Error bounds on the dipole moment μ_z of aminoborane

Aminoborane, H₂BNH₂, has the twofold axis z pointing from B to N, and its two ends twisted by τ from the planar (yz) form. It has B–H = 1.21 Å, B–N = 1.39 Å, N–H′ = 1.01 Å, ∠HBN = 119°, ∠H′NB = 123° and τ = 0°. Ĥ is the Coulomb Hamiltonian of 10 electrons (6 more are frozen) in 9 orbitals: 4a₁² 1b₂² 5a₁² 2b₂² 1b₁² of Hartree–Fock (RHF) in cc-pVDZ, and the lowest 4 of the 6 virtual combinations closest to the STO-3G space. Its rounded integrals define a finite-basis problem, not the continuum one. Energies are in mEh, with totals counted from E(RHF) = −81.499 Eh. The Fock levels are 4a₁ −712 (43% on N), 1b₂ −680 (54% on N), 5a₁ −547 (39% on B), 2b₂ −456 (54% on H), 1b₁ −435 (84% on N), 2b₁ 295 (84% on B), 6a₁ 549 (54% on H′), 3b₂ 575 (43% on H′) and 7a₁ 644 (53% on B). Percentages are uncertified weights of orbitals on sets of like atoms and, below, of vectors in excitations i → a of the RHF determinant (only the largest are listed).

ψ is the lowest of 1408 ¹A₁ states (in C₂v), and A is the dipole moment μ_z, Σqz over all charges q, about the centre of nuclear charge (in D). Operators are projected on these states. Enclose ⟨A⟩ in ψ from the means E, a and standard deviations σ, Δ of Ĥ, A in trial states φ: configuration interaction truncated by excitation rank. A sharp floor under the second level may be used. Bounds are rounded outwards. Widths are taken from the printed bounds; other table entries, intermediate steps and diagnostics use unrounded values.

As an exception, ratios quoted in the text come from the printed numbers. Bounds on sin θ and the margin after ± are rounded up, and the worst-case cos θ down.

The one-electron matrix of A has the rounded eigenvalues −5.28, −4.96, −2.97, −1.82, −0.91, 3.72, 5.58, 5.81, 6.81, and the frozen electrons add −4.35. Filling the unrounded ones from either end with 5 pairs gives A₋ = −36.3 ≤ A ≤ A₊ = 37.7. Shell by shell, RHF gives −4.355 (frozen electrons) − 2×0.156 (4a₁) − 2×3.373 (1b₂) + 2×3.945 (5a₁) + 2×4.829 (2b₂) − 2×2.113 (1b₁) ≈ 1.91. The determinant's Δ² = 2×2.23² (1b₁ → 2b₁) + 2×1.90² (2b₂ → 3b₂) + 2×1.40² (5a₁ → 6a₁) + 2×1.28² (1b₂ → 3b₂) + 2×0.773² (4a₁ → 6a₁) + 2×0.641² (5a₁ → 7a₁) ≈ 5.14², and its σ² = 244² is 12% 1b₂² → 3b₂², 11% 1b₁² → 2b₁² and 8.9% 4a₁ 1b₂ → 6a₁ 3b₂. The second ¹A₁ level (89% 1b₁ → 2b₁), rounded down, is β = 389. A verified Cholesky factorization of Ĥ − β plus a rank-one term proves that only ψ lies below it (this step needs the whole matrix, and is not timed below).

Write ψ = φ cos θ + χ sin θ, with χ ⊥ φ. Any admixture of levels above β adds to the spread of φ's energy, so (Temple, Eckart) tan θ ≤ σ/(β − E), which for CISD is 49.65/(389 + 36.9): at worst, sin θ = 0.1158 and cos θ = 0.9932. If B ⪰ 0 has mean b in φ, Cauchy–Schwarz gives ⟨B⟩ ≥ ⟨ψ|B|φ⟩²/b ≥ (b cos θ − Δ sin θ)²/b for a positive bracket (Weinhold). Here a = 2.07 and Δ = 5.071. For B = A + 36.3 the bracket is 38.37×0.9932 − 5.071×0.1158 = 37.52, so ⟨A⟩ ≥ −36.3 + 37.52²/38.37 ≈ 0.3. For B = 37.7 − A the bracket is 35.63×0.9932 − 5.071×0.1158 = 34.80, so ⟨A⟩ ≤ 37.7 − 34.80²/35.63 ≈ 3.8. Without Δ, the bound a ± (A₊ − A₋) sin θ = 2.07 ± 8.57 is 4.9 times as wide.

The same steps for each trial state, with the milliseconds taken to find it, give:
φ | dimension | ms | E | σ | a | Δ | sin θ ≤ | lower | upper
RHF | 1 | <0.1 | 0.0 | 244 | 1.91 | 5.14 | 0.531 | −13.3 | 16.5
CISD | 73 | 0.6 | −36.9 | 49.6 | 2.07 | 5.07 | 0.116 | 0.3 | 3.8
CISDT | 289 | 4 | −37.2 | 42.2 | 2.07 | 5.07 | 0.0987 | 0.7 | 3.5
CISDTQ | 737 | 44 | −37.8 | 5.54 | 2.08 | 5.07 | 0.0130 | 1.94 | 2.22
CISDTQ5 | 1144 | 170 | −37.8 | 3.56 | 2.08 | 5.07 | 0.00836 | 1.99 | 2.17
CISDTQ56 | 1357 | 240 | −37.8 | 0.278 | 2.078 | 5.07 | 0.000652 | 2.071 | 2.085

The RHF value, 1.9096, is first excluded by CISDTQ, and CISDTQ56 proves that correlation in this space raises ⟨A⟩ by 0.161 to 0.176 D. ⟨A⟩ is positive, as CISD is the first to prove. The width at CISDTQ56 is 8.3% of 0.168, the distance from RHF's 1.910 to the uncertified true 2.078.

Diagonalization (uncertified) gives E₀ = −37.80 and ⟨A⟩ = 2.0784, and locates the slack. For some of the trial states, the table compares the bound on sin θ that an exact E₀ would allow with the true value, and then shows what the error χ is made of and how much it changes ⟨A⟩:
φ | E − E₀ | Eckart's √((E − E₀)/(β − E₀)) | true sin θ | χ | unsigned cosine of χ and (A − a)φ | linear term, sin 2θ ⟨χ, Aφ⟩ | ⟨A⟩ − a
CISD | 0.90 | 0.047 | 0.020 | 52% quadruples | 0.049 | 0.0097 | 0.010
CISDT | 0.59 | 0.038 | 0.014 | 94% quadruples | 0.046 | 0.0067 | 0.0071
CISDTQ | 0.0075 | 0.0042 | 0.0014 | 66% 5-fold excitations | 0.0028 | 4.0×10⁻⁵ | 4.0×10⁻⁵
CISDTQ5 | 0.0028 | 0.0026 | 0.00079 | 98% 6-fold excitations | 0.0058 | 4.7×10⁻⁵ | 4.8×10⁻⁵
CISDTQ56 | 1.4×10⁻⁵ | 0.00019 | 5.1×10⁻⁵ | 71% 7-fold excitations | 5.5×10⁻⁵ | −2.8×10⁻⁸ | −3.0×10⁻⁸

At CISDT, the bound on sin θ is 7.0 times the truth: it allows for an error only 427 above E₀, while the root-mean-square excitation is 2920. For CISDT, (A − a)φ is 95% singles and χ mainly quadruples, and taking the two as parallel overstates the linear term 22-fold.

With CISDTQ56's sin θ ≤ 0.000652, other observables are bounded too:
observable | range | RHF | a | Δ | lower | upper
electric field gradient at B, Σq(3x² − r²)/r⁵ over all other charges q, about that nucleus (in a.u.) | [−2.16, 1.18] | 0.4051 | 0.3680 | 0.454 | 0.3674 | 0.3686
quadrupole moment Θ_xx, ½Σq(3x² − r²) over all charges q, about the centre of nuclear charge (in ea₀²) | [−16.5, 18.7] | −0.982 | −0.997 | 3.95 | −1.003 | −0.992

Varying B–N, with new orbitals, CISDTQ56 gives:
B–N | β − E | σ | sin θ ≤ | range | a | Δ | lower | upper
1.20 Å | 527 | 0.429 | 0.000814 | [−34.7, 35.5] | 2.712 | 4.87 | 2.704 | 2.721
1.39 Å | 427 | 0.278 | 0.000652 | [−36.3, 37.7] | 2.078 | 5.07 | 2.071 | 2.085
1.60 Å | 332 | 0.398 | 0.00120 | [−33.3, 39.5] | 1.359 | 5.65 | 1.345 | 1.373
1.90 Å | 230 | 0.786 | 0.00342 | [−26.1, 51.4] | 0.377 | 5.92 | 0.336 | 0.419
2.20 Å | 162 | 1.44 | 0.00892 | [−21.7, 64.4] | −0.51 | 5.99 | −0.62 | −0.39

So ⟨A⟩ falls at each step from 1.20 Å to 2.20 Å, and it has opposite signs at 1.90 Å and 2.20 Å.